The binding threshold of a well with an algebraic tail in three dimensions

(a) A particle in three dimensions has H = −∇² + V with V = gP and P = 1/(1 + r²)³ − 2/(1 + r²)⁴ (ħ²/2m = 1). Enclose the coupling g* > 0 above which it has a negative level with angular momentum ℓ = 2.
(b) As in (a), with P = 1/(1 + r²)³ − 3/(1 + r²)⁴.
(c) As in (a), with P = 1/(1 + r²)³ − 5/(1 + r²)⁴.

Bounds are rounded outwards (lower ones down, upper ones up). Gaps and percentages come from the rounded numbers as printed.

(a) Writing ψ = r²Yf(r), with Y a spherical harmonic, makes f a radial function in 7 dimensions, with ∇²f = f″ + 6f′/r and weight r⁶. Put y = 1/(1 + r²) ∈ (0, 1], so that y′ = −2ry², r² = 1/y − 1 and P = y³ − 2y⁴. For real W(r), integrating ‖f′ + Wf‖² by parts gives H = A†A + U, with A = d/dr + W and U = V + div W − W², where div W = W′ + 6W/r. As A†A ≥ 0, H ≥ inf U, and a number lies under U if the difference can be written with no negative term. If U ≥ 0 at some g, nothing binds there or at any smaller g.

At g = 124, W = r(2y + 16y²) has
  div W = 10y + 52y² + 64y³ and W² = 4y + 60y² + 192y³ − 256y⁴
  U = 6y − 8y² − 4y³ + 8y⁴ = y(y − 2/3)²(20/3 + 8y) + y(82/27 − 8y/3) ≥ 0
so g* ≥ 124.

Take f = φ = y⁷. Averaging over the normalized φ², ⟨yⁿ⁺¹⟩/⟨yⁿ⟩ = (2n + 21)/(2(n + 14)), so ⟨y⟩ = 3/4, ⟨y²⟩ = 23/40, ⟨y³⟩ = 115/256 and ⟨y⁴⟩ = 3105/8704. Then
  kinetic = ⟨196y − 196y²⟩ = 147 − 1127/10 = 343/10
  potential/g = ⟨y³ − 2y⁴⟩ = 115/256 − 3105/4352 = −575/2176
so it binds once g > (343/10)/(575/2176) = 373184/2875, and g* ≤ 373184/2875 < 129.9.

So 124.0 ≤ g* ≤ 129.9, a gap of 4.6% of g* itself. Numerically (uncertified) g* ≈ 127.98. On the same scale the lower bound misses it by 3.1%, and the upper by 1.5%.

(b) Put y = 1/(1 + r²) ∈ (0, 1], so that y′ = −2ry², r² = 1/y − 1 and P = y³ − 3y⁴.

At g = 52, W = r(3y + 12y²) has
  div W = 15y + 42y² + 48y³ and W² = 9y + 63y² + 72y³ − 144y⁴
  U = 6y − 21y² + 28y³ − 12y⁴ = y(y − 1/2)²(16 − 12y) + 2y(1 − y) ≥ 0
so g* ≥ 52.

Take f = φ = y⁶. Averaging over the normalized φ², ⟨yⁿ⁺¹⟩/⟨yⁿ⟩ = (2n + 17)/(2(n + 12)), so ⟨y⟩ = 17/24, ⟨y²⟩ = 323/624, ⟨y³⟩ = 323/832 and ⟨y⁴⟩ = 7429/24960. Then
  kinetic = ⟨144y − 144y²⟩ = 102 − 969/13 = 357/13
  potential/g = ⟨y³ − 3y⁴⟩ = 323/832 − 7429/8320 = −323/640
so it binds once g > (357/13)/(323/640) = 13440/247, and g* ≤ 13440/247 < 54.42.

So 52.00 ≤ g* ≤ 54.42, a gap of 4.5% of g* itself. Numerically (uncertified) g* ≈ 53.562. On the same scale the lower bound misses it by 2.9%, and the upper by 1.6%.

(c) Put y = 1/(1 + r²) ∈ (0, 1], so that y′ = −2ry², r² = 1/y − 1 and P = y³ − 5y⁴.

At g = 24, W = r(3y + 11y²) has
  div W = 15y + 39y² + 44y³ and W² = 9y + 57y² + 55y³ − 121y⁴
  U = 6y − 18y² + 13y³ + y⁴ = y²(y − 1/2)² + 14y(y − 73/112)² + 47y/896 ≥ 0
so g* ≥ 24.

Take f = φ = y⁵. Averaging over the normalized φ², ⟨yⁿ⁺¹⟩/⟨yⁿ⟩ = (2n + 13)/(2(n + 10)), so ⟨y⟩ = 13/20, ⟨y²⟩ = 39/88, ⟨y³⟩ = 221/704 and ⟨y⁴⟩ = 323/1408. Then
  kinetic = ⟨100y − 100y²⟩ = 65 − 975/22 = 455/22
  potential/g = ⟨y³ − 5y⁴⟩ = 221/704 − 1615/1408 = −1173/1408
so it binds once g > (455/22)/(1173/1408) = 29120/1173, and g* ≤ 29120/1173 < 24.83.

So 24.00 ≤ g* ≤ 24.83, a gap of 3.4% of g* itself. Numerically (uncertified) g* ≈ 24.393. On the same scale the lower bound misses it by 1.6%, and the upper by 1.8%.